E⊗e Jahn–Teller model with spin–orbit splitting: bounds on ⟨a†a⟩

A doublet (σz = ±1, σ₊ = σ₋† = |↑⟩⟨↓|) couples to the two circular components a and b of an untruncated vibration. In units of a's quantum,
H = a†a + b†b + 0.5σz + 0.2(aσ₊ + a†σ₋) + 0.2(b†σ₊ + bσ₋).
Enclose ⟨a†a⟩ in the lowest of the states that H connects to |0,0,↓⟩ (no quanta in a, none in b).

Bounds are rounded outwards (lower ones down, upper ones up), and pivots are rounded down. Widths come from the printed numbers.

aσ₊ annihilates |0,0,↓⟩, and b†σ₊ and a†σ₋ alternately generate |0,0,↓⟩, |0,1,↑⟩, |1,1,↓⟩, |1,2,↑⟩, |2,2,↓⟩, …. In this chain d(n) = ⟨n|H|n⟩ and β(n) = ⟨n−1|H|n⟩², counting sites from 0.
|j,j,↓⟩: d(2j) = j + j − 0.5 = 2j − 0.5, β(2j) = 0.04j.
|j,j+1,↑⟩: d(2j+1) = j + (j+1) + 0.5 = 2j + 1.5, β(2j+1) = 0.04(j+1).
Thus d = −0.5, 1.5, 1.5, 3.5, 3.5, 5.5, 5.5, 7.5, … and β = 0, 0.04, 0.04, 0.08, 0.08, 0.12, 0.12, 0.16, ….

The lowest state is a trial state for H + εa†a, whose lowest level therefore obeys E(ε) ≤ E(0) + ε⟨a†a⟩. So E(0) is needed from above, and E(±ε) from below. The state ψ = (10, −1) has Σψ² = 101 and Σdψ² = −50 + 1.5 = −48.5, and the links subtract 2(10√0.04) ≥ 4, so ⟨H⟩ ≤ (−48.5 − 4)/101 ≤ −0.5198. Its own value of a†a, (0)/101 ≈ 0, is no bound.

For ε = 0.05, d(2j) = 2.05j − 0.5 and d(2j+1) = 2.05j + 1.5. For any weight q > 0, a link can lower the energy by at most qψ(n)² + (β/q)ψ(n−1)², by a completed square. So H ≥ diag R, with R(n) = d(n) − q(n) − β(n+1)/q(n+1) and q(0) = 0. The weights q(2j) = 1.6j and q(2j+1) = 1.6(j+1) give
R(2j) = 2.05j − 0.5 − 1.6j − 0.025 = 0.45j − 0.525,
R(2j+1) = 2.05j + 1.5 − 1.6(j+1) − 0.025 = 0.45j − 0.125.
Beyond site 3, R(n) ≥ R(4) = 0.375 ≥ x = −0.5201, so there the pivots of H − x, eliminated inwards by p(n) = d(n) − x − β(n+1)/p(n+1), are at least q(n). From q(4) = 3.2, rounding down:
p(3): 4.0701 − 0.08/3.2 → 4.0451
p(2): 2.0701 − 0.08/4.0451 → 2.0503
p(1): 2.0201 − 0.04/2.0503 → 2.0005
p(0): 0.0201 − 0.04/2.0005 → 0.0001
All are positive, so E(0.05) ≥ −0.5201.

For ε = −0.05, d(2j) = 1.95j − 0.5 and d(2j+1) = 1.95j + 1.5. The same q gives R(2j) = 0.35j − 0.525 and R(2j+1) = 0.35j − 0.125. Beyond site 3, R(n) ≥ R(4) = 0.175 ≥ x = −0.5202, and from q(4) = 3.2:
p(3): 3.9702 − 0.08/3.2 → 3.9452
p(2): 1.9702 − 0.08/3.9452 → 1.9499
p(1): 2.0202 − 0.04/1.9499 → 1.9996
p(0): 0.0202 − 0.04/1.9996 → 0.0001
So E(−0.05) ≥ −0.5202.

Hence ⟨a†a⟩ ≥ (−0.5201 + 0.5198)/0.05 = −0.006 (which is trivial) and ⟨a†a⟩ ≤ (−0.5198 + 0.5202)/0.05 = 0.008. With more digits in the energies, and ⟨a†a⟩ ≈ 9.95e-5 as the scale:
last site kept | ε | lower | upper | width/⟨a†a⟩
1 | ±0.1 | −0.0025 | 0.0025 | 50
1 | ±0.01 | −0.025 | 0.025 | 503
1 | ±0.001 | −0.25 | 0.25 | 5025
3 | ±0.1 | 0.000094 | 0.000105 | 0.11
3 | ±0.01 | 0.0000977 | 0.0001013 | 0.036
3 | ±0.001 | 0.000087 | 0.000112 | 0.25
5 | ±0.1 | 0.000094 | 0.000105 | 0.11
5 | ±0.01 | 0.0000989 | 0.0001001 | 0.012
5 | ±0.001 | 0.00009930 | 0.00009970 | 0.0040

The curvature −E″(0) ≈ 1.0e-4 adds about 1.0e-4|ε| to the width at small ε, while errors in the energies are divided by |ε|. From the row with last site 5 and ε = ±0.001, 0.00009930 ≤ ⟨a†a⟩ ≤ 0.00009970.